Quenched free energy of a disordered gas of trimers on a chain

Rods cover three consecutive sites of an infinite chain without overlapping. A step adds a site, with weight u if a rod starts there or v if it is empty. Steps are independently of type A with (u, v) = (1, 5) or B with (u, v) = (5, 1), equally likely. Bound γ = lim ⟨ln Z⟩/N = −βf per step.

Bounds are rounded outwards (lower ones down, upper ones up), and the gaps between them come from the printed numbers.

The state is how many further sites are already covered, 0, 1 or 2. From the old state (row) to the new (column), the transfer matrices are A = [5 0 1; 1 0 0; 0 1 0] and B = [1 0 5; 1 0 0; 0 1 0].

By Jensen, averaging Z itself bounds γ from above: (1/2)A + (1/2)B = [3 0 3; 1 0 0; 0 1 0] has the characteristic polynomial λ³ − 3λ² − 3 and top eigenvalue 3.2790, so γ ≤ 1.1876. Multiplying each type's matrix by some c > 0 only adds ⟨ln c⟩ to γ, but can improve this annealed bound (Morita). Annealing shifts the types' frequencies to 0.736 and 0.264, and c = (3, 7) counters that. It gives [11 0 19; 5 0 0; 0 5 0], with eigenvalue 13.5769, and subtracting (1/2) ln 3 + (1/2) ln 7 leaves γ ≤ 1.0862. Such weights on runs of 2, 3 and 4 steps give 1.0823, 1.0814 and 1.08048. From below, ln Z is convex in the entries' logarithms, so each entry may be replaced by its geometric mean: [2.2361 0 2.2361; 1 0 0; 0 1 0] has eigenvalue 2.5737, and γ ≥ 0.9453.

End the product of matrices with the column e = (3, 1, 1), which doesn't change γ. A step M after the k steps W multiplies Z by a weighted mean of the ratios of WMe's components to We's, whatever came earlier. So the mean logarithms of the least and greatest ratio bound γ.
k = 0: Ae = (16, 3, 1): 1 to 16/3; Be = (8, 3, 1): 1 to 3. So ln 1 ≤ γ ≤ (1/2) ln(16/3) + (1/2) ln 3, or 0.000 ≤ γ ≤ 1.387.
k = 1: AAe = (81, 16, 3): 3 to 16/3; ABe = (41, 8, 3): 41/16 to 3; BAe = (21, 16, 3): 21/8 to 16/3; BBe = (13, 8, 3): 13/8 to 3. So (1/4) ln 3 + (1/4) ln(41/16) + (1/4) ln(21/8) + (1/4) ln(13/8) ≤ γ ≤ (1/2) ln(16/3) + (1/2) ln 3, or 0.872 ≤ γ ≤ 1.387.
k = 2: AAAe = (408, 81, 16): 136/27 to 16/3; AABe = (208, 41, 8): 41/16 to 8/3; ABAe = (108, 21, 16): 21/8 to 16/3; ABBe = (68, 13, 8): 13/8 to 8/3; BAAe = (96, 81, 16): 32/7 to 16/3; BABe = (56, 41, 8): 41/16 to 8/3; BBAe = (36, 21, 16): 21/8 to 16/3; BBBe = (28, 13, 8): 13/8 to 8/3. So 0.989 ≤ γ ≤ 1.328.
k = 3: AAAAe = (2056, 408, 81): 136/27 to 81/16; AAABe = (1048, 208, 41): 41/16 to 131/51; AABAe = (556, 108, 21): 21/8 to 139/52; AABBe = (348, 68, 13): 13/8 to 87/52; ABAAe = (496, 96, 81): 32/7 to 81/16; ABABe = (288, 56, 41): 41/16 to 8/3; ABBAe = (196, 36, 21): 21/8 to 49/17; ABBBe = (148, 28, 13): 13/8 to 37/17; BAAAe = (488, 408, 81): 136/27 to 61/12; BAABe = (248, 208, 41): 41/16 to 31/12; BABAe = (188, 108, 21): 21/8 to 47/14; BABBe = (108, 68, 13): 13/8 to 27/14; BBAAe = (176, 96, 81): 32/7 to 81/16; BBABe = (96, 56, 41): 41/16 to 8/3; BBBAe = (116, 36, 21): 21/8 to 29/7; BBBBe = (68, 28, 13): 13/8 to 17/7. So 0.989 ≤ γ ≤ 1.117.

Gaps are relative to the plain annealed bound's excess over the last row's midpoint, 0.107.
k | sequences | γ ≥ | γ ≤ | gap | time
3 | 16 | 0.989 | 1.117 | 120% | <0.01 s
4 | 32 | 1.032 | 1.110 | 73% | <0.01 s
5 | 64 | 1.070 | 1.110 | 37% | <0.01 s
6 | 128 | 1.071 | 1.089 | 17% | <0.01 s
7 | 256 | 1.073 | 1.084 | 10% | <0.01 s
8 | 512 | 1.0786 | 1.0831 | 4.2% | <0.01 s
10 | 2,048 | 1.0795 | 1.0807 | 1.1% | 0.02 s
12 | 8,192 | 1.08021 | 1.08053 | 0.30% | 0.05 s
14 | 32,768 | 1.080266 | 1.080343 | 0.072% | 0.2 s
16 | 131,072 | 1.080307 | 1.080326 | 0.018% | 0.8 s
18 | 524,288 | 1.0803126 | 1.0803174 | 0.0045% | 3 s

The periodic chain AB = [5 1 25; 1 0 5; 1 0 0] grows at 1.0540 per step, below γ. Long pure stretches, with eigenvalues 5.0394 and 2.1163, give 1.1835, above γ.